Weighted clusters for a Kitaev-type model in a field on the honeycomb lattice, K = (−1, −1, −1, −1), h = 0.1

Spins 1/2 with Pauli matrices σ = (X, Y, Z) sit on the infinite honeycomb lattice. Its 2D cell has six sites (A1, A2, B1, B2, C1, C2), and A2(1,0) is A2 shifted by (1,0) cells. Each cell's nine bonds form four symmetry classes:
class 1, K₁ = −1: x-bond A1–A2(1,0); y-bond A1–A2 (making chains)
class 2, K₂ = −1: x-bonds B1–C1(1,0), B2–C2(−1,0); y-bonds B1–C1, B2–C2 (making chains)
class 3, K₃ = −1: z-bonds A1–B1, A2–B2(0,1) (making dimers)
class 4, K₄ = −1: z-bond C1–C2 (making dimers)
H = Σ K σᵞᵢσᵞⱼ − h Σ (Xᵢ + Yᵢ + Zᵢ) counts each bond once, with h = 0.1. Here γ is the bond's own axis. Bound the ground-state energy per site, e.

Bounds are rounded outwards (lower ones down, upper ones up), and the levels in the term-by-term sum down. Unless stated otherwise, gaps and percentages come from the printed numbers.

Let k₁, k₂, k₃, k₄ be the means of ⟨σᵞσᵞ⟩ over each class and m(A), m(B), m(C) those of ⟨X + Y + Z⟩ over each letter's sites. Then e = −(1/3)k₁ − (2/3)k₂ − (1/3)k₃ − (1/6)k₄ − (1/30)m(A) − (1/30)m(B) − (1/30)m(C). A symmetry that permutes the bonds' axes permutes X, Y and Z with them, by a rotation that includes time reversal if the permutation is odd. One bond is diagonal in Bell states, with levels 1, 1, −1, −1. X + Y + Z is ±√3. Term by term, e ≥ −(3/2) × 1 − 0.1733 = −1.6733.

Any state bounds e from above. These repeat a unit along the given cell vectors, perhaps with commuting or disjoint gates on top, so that interval arithmetic can evaluate them on the infinite lattice.
optimized unit | repeated by | e ≤
six unentangled spins | (1,0) (0,1) | −0.6732
six spins with 9 commuting gates exp(−iθSᶻSᶻ), one a bond, in local axes | (1,0) (0,1) | −0.8290
one 14-site and one 10-site cluster | (4,0) (1,−1) | −0.8407
one 12-site cluster joined by three 4-site gates | (2,0) (1,−1) | −0.8653

For Anderson's cluster bound, spread one cell's total couplings, −2 for k₁, −4 for k₂, −2 for k₃, −1 for k₄, −0.2 for m(A), −0.2 for m(B) and −0.2 for m(C), over the matching terms in a cluster, to make an operator W. Averaged over its symmetry copies, ⟨W⟩ = 6e in the ground state, so e ≥ λ/6 for its lowest eigenvalue λ. The weights can be tuned, and other terms added with weights that cancel over equivalent places, since neither changes that average. These are four of 13 clusters tried with tuned weights, each the best trade-off of bound and simplicity in its size range, except II, picked as a weaker contrast:
I, A1 with two of its three neighbours and four further sites: A1, A2, A2(1,0), B2(0,1), B2(1,1), C2(0,1), C1(0,1)
II, a class-2 bond with its four neighbours and one further site: B1, C1(1,0), C2(1,0), A1, B1(1,0), C1, A2
III, A1 with two of its three neighbours and six further sites: A1, A2, A2(1,0), B2(0,1), B2(1,1), C2(0,1), C1(0,1), A1(1,0), A1(−1,0)
IV, a class-2 bond with its four neighbours and four further sites: B1, C1(1,0), C2(1,0), A1, B1(1,0), C1, A1(1,0), A2(1,0), C2, A2

The table has certified lower bounds on e, with the number of free weights in brackets. The gap is from a row's best bound to the best trial state's energy, relative to that energy's magnitude, 0.8653.
cluster | sites | bonds by class | equal weights | tuned weights | added one- and two-site terms | added three-site terms | gap | seconds
I | 7 | 2+2+2+1 | −1.0191 | −1.0159 (2) | −0.9716 (16) | none free | 12% | 0.3
II | 7 | 1+3+1+1 | −1.0795 | −1.0449 (6) | −0.9786 (80) | not run | 13% | 1
III | 9 | 4+2+2+1 | −0.9800 | −0.9762 (4) | −0.9346 (50) | not run | 8.0% | 2
IV | 10 | 3+3+2+2 | −0.9925 | −0.9573 (13) | not run | not run | 11% | 4
On III, tuned weights close 3.3% of the gap from −0.9800 and added one- and two-site terms 36%.

Number the sites of III from 1 to 9. Each row's terms share its weight evenly.
for | terms | equal weight | mean in a ground state of that W | tuned weight
k₁ | 1–2, 1–3 | −1 | 0.469 | −1.16
k₁ | 2–9, 3–8 | −1 | 0.563 | −0.84
k₂ | 4–6, 5–6 | −4 | 0.618 | −4
k₃ | 2–4, 3–5 | −2 | 0.573 | −2
k₄ | 6–7 | −1 | 0.420 | −1
m(A) | 1 | −0.04 | 1.414 | −0.05
m(A) | 2, 3 | −0.08 | 1.320 | −0.12
m(A) | 8, 9 | −0.08 | 1.470 | −0.03
m(B) | 4, 5 | −0.2 | 1.220 | −0.2
m(C) | 6 | −0.1 | 1.295 | −0.17
m(C) | 7 | −0.1 | 1.580 | −0.03
Equal weights let k₁ be 0.469 on 1–2 but 0.563 on the equivalent 2–9. Tuning gives these two terms the weights −0.58 and −0.42, and both means become 0.512 in a mixture of the tuned W's lowest states. With these rounded weights, interval Cholesky factorization proves W ≥ −5.8567, so e ≥ −0.9762.

That optimum still tells apart operators that the lattice makes equivalent. Added terms equalize the sets (a), (b) and (c) in turn, each the best of up to four tried, using six of the 46 further free weights.
set | added terms | mean just before its turn | weight
(a) | X₁, Y₁ | 0.585 | 0.2
(a) | X₂, Y₃ | 0.489 | −0.21
(a) | X₃, Y₂ | 0.407 | −0.17
(a) | X₈, Y₉ | 0.219 | 0
(a) | X₉, Y₈ | 0.931 | 0.18
(b) | X₄, Y₅ | 0.147 | −0.29
(b) | X₅, Y₄ | 0.622 | 0.29
(c) | X₆, Y₆ | 0.306 | 0.32
(c) | X₇, Y₇ | 0.057 | −0.32
The eleven earlier weights are now −1.08, −0.92, −4, −2, −1, −0.01, −0.18, −0.01, −0.2, −0.36, 0.16. With this rounding, W ≥ −5.6285, so e ≥ −0.9381, a gain of 0.0381. With unrounded weights, the three steps bring 40%, 29% and 31% of the gain. The table's −0.9346 comes from a separate certificate, with all 50 free weights tuned to seven decimals.

The best lower bound is the table's entry for III with added one- and two-site terms, whose certificate isn't printed. So −0.9346 ≤ e ≤ −0.8653, which is 0.1921 to 0.2614 below the unentangled state's −0.6732. Diagonalizing 12 sites with periods (2,0) (1,−1) gives an uncertified −0.8772.
uncertified mean | optimum of cluster III | best trial state | difference × coefficient in e
k₁ | 0.4979 | 0.4873 | 0.0035
k₂ | 0.5997 | 0.4864 | 0.0755
k₃ | 0.5756 | 0.4852 | 0.0301
k₄ | 0.4550 | 0.4945 | −0.0066
m(A) | 1.0209 | 1.3588 | −0.0113
m(B) | 1.2094 | 1.3531 | −0.0048
m(C) | 0.8027 | 1.3226 | −0.0173
The last column adds up to 0.0691, which differs from cluster III's gap of 0.0693 owing to rounding.

Retuning cluster I, without added terms, at other values of h gives these bounds, beside some of its uncertified means:
h | e ≥ | m(A) | m(B) | m(C)
0.3 | −1.2895 | 1.43 | 1.44 | 1.52
0.5 | −1.5916 | 1.53 | 1.53 | 1.59
0.9 | −2.2297 | 1.62 | 1.62 | 1.65
Used as a trial state at another h, the original ground state has energy e + (−(1/3)m(A) − (1/3)m(B) − (1/3)m(C))(h − 0.1), which can't be below that row's bound. Since e ≤ −0.8653, h = 0.9 gives (1/3)m(A) + (1/3)m(B) + (1/3)m(C) ≤ (−2.2297 + 0.8653)/(−0.8) ≤ 1.706.